An infinite planar polyene chain of SnH, with a cell of 8.5 bohr and model ions

The chain runs along x with period a = 8.5 bohr, and each cell holds Sn at (0, 1.2, 0), (1/2, −1.2, 0) and H at (0, 4.45, 0), (1/2, −4.45, 0), given as (x/a, y, z) with y and z in bohr. The atoms are clamped model ions, with Z = 4, r_c = 1.1 for Sn, and Z = 1, r_c = 0 for H (a bare nucleus). They repel as point charges, and attract an electron by −Z[erf(2r/r_c + 2) + erf(2r/r_c − 2)]/2r. Electrons, N = 10 per cell, move in all of three-dimensional space with kinetic energy p²/2 and repulsion 1/r (atomic units). Bound the ground-state energy per cell, e, in the limit of long periodic supercells.

Bounds are rounded outwards (lower ones down, upper ones up). Gaps and percentages come from the printed numbers.

From below. Replace the repulsion by erf(r/s)/r with s = 2.1, which is smaller and has a positive Fourier transform. Its energy then lies above its tangent at any reference charge (Onsager). Neutralize each ion by Gaussian clouds ∝ exp(−r²/w²), with the charges Sn 4 (w = 2.2); H 1 (w = 1). The electrons become independent, and a cloud of charge q adds q erf(r/√(w² + s²))/r to its ion's potential, which makes it short-ranged:

r | 0.6 | 1 | 3 | 4 | 6
Sn | 0.80 | −0.16 | −0.22 | −0.063 | −0.0035
H | −1.2 | −0.54 | −0.023 | −0.0038 | ≈ 0

The constants per cell are −N/(s√π) = −2.687 for the electrons' self-energy, −5.255 for the clouds', and 0.813 from the leftover repulsions Σqq′ erfc(d/√(w² + w′² + s²))/d between sites at distance d. They come from these pairs, at unrounded d:

pair | d | number per cell | energy
Sn–H | 3.250 | 2 | 0.372
Sn–Sn | 4.881 | 2 | 0.432
Sn–H | 7.070 | 4 | 0.004
Sn–Sn | 8.500 | 2 | 0.005
others | – | – | 0.0001

Neumann walls can only lower the levels, so cut space at a centred tube of cross-section 17 × 12. Outside it the potential exceeds −0.0072, so nothing there lies below the Fermi level, −0.0966. Each screened ion's potential is negative from the walls on, so adding its mirror images lowers the potential inside and makes it periodic. Those bands are certified with 4360 cosine and plane waves, where a Schur complement for the others costs 0.090, and on 18 k-points, where concavity in k costs 0.0021. With both allowances they sum to at least −2.927, and the occupied ones, with all but the farthest waves' part of that complement, are:

band | parity | near k = 0 | sampled range | electrons | energy
1 | even in z | −0.457 | −0.457 to −0.410 | 2 | −0.878
2 | even in z | −0.358 | −0.401 to −0.358 | 2 | −0.745
3 | even in z | −0.270 | −0.274 to −0.270 | 2 | −0.543
4 | even in z | −0.199 | −0.273 to −0.199 | 2 | −0.486
5 | odd in z | −0.139 | −0.139 to −0.085 | 1.78 | −0.218
6 | even in z | −0.103 | −0.103 to −0.032 | 0.22 | −0.023
The energies total −2.893. Concavity, the farthest waves and rounding take off another 0.034.

From above. Take Bloch orbitals that vanish on the walls (3836 waves, periodic parts frozen around each of 6 k-points). Confining the electric field to the tube can only raise its energy (Thomson), which bounds the electrostatics by an Ewald sum over mirror images, whose cores only repel. The freezing damps exchange at separation r by no more than a factor 1 − (r/28)², and what lies beyond is negative and dropped.

trial state | kinetic | ions and Hartree ≤ | exchange ≤ | e ≤ | time
unpolarized | 3.182 | −8.701 | −2.359 | −7.87 | 4 s

The lower bound depends on the clouds as follows, each with its own s. The sums list the three constants in the order above, and gaps are relative to the trial state's exchange energy.

clouds | s | constants + bands | e ≥ | gap to −7.87, over 2.359 | time
points (w = 0) | 2.9 | −1.945 − 6.615 + 0.393 − 2.805 | −10.98 | 132% | 27 s
Sn 4 (w = 2.2); H 1 (w = 1) | 2.1 | −2.687 − 5.255 + 0.813 − 2.927 | −10.06 | 93% | 30 s
Sn 4 (w = 2.2); H 0.6 (w = 0.73) + 0.4 (w = 1.5) | 2.1 | −2.687 − 5.246 + 0.824 − 2.948 | −10.06 | 93% | 29 s

At fixed clouds, s trades two losses, measured here in the best trial state: the dropped repulsion erfc(r/s)/r, mirror images included, and the energy of the density's fluctuations about its mean.

s | dropped repulsion | fluctuations | constants + bands | e ≥
0.95 | 0.230 | 3.79 | −5.939 − 6.212 + 0.412 − 0.658 | −12.40
1.5 | 0.547 | 1.83 | −3.761 − 5.774 + 0.564 − 1.468 | −10.44
2.1 | 1.02 | 0.995 | −2.687 − 5.255 + 0.813 − 2.927 | −10.06
2.6 | 1.49 | 0.656 | −2.170 − 4.834 + 1.085 − 4.342 | −10.27
3.2 | 2.13 | 0.429 | −1.763 − 4.368 + 1.477 − 6.148 | −10.81

The walls can also be moved in. The spreads are the electrons' uncertified rms y and z.

tube | potential outside ≥ | e ≥ (Neumann) | spread | e ≤ (Dirichlet) | spread
14 × 9 | −0.068 | −10.13 | 2.75, 1.48 | −7.76 | 2.64, 1.41
15 × 10 | −0.034 | −10.09 | 2.72, 1.48 | −7.83 | 2.67, 1.45
17 × 12 | −0.0072 | −10.06 | 2.70, 1.47 | −7.87 | 2.69, 1.52

So −10.06 ≤ e ≤ −7.87, a gap of 0.219 per electron. Per cell it is 93% of the trial exchange energy and 28% of the upper bound's size. Narrowing the tube to 14 × 9 costs 0.07 below and 0.11 above. At s = 2.1 the two losses make up 46.6% and 45.4% of the gap, and the band sum's allowances 4.2%, which leaves 3.8% for the rest.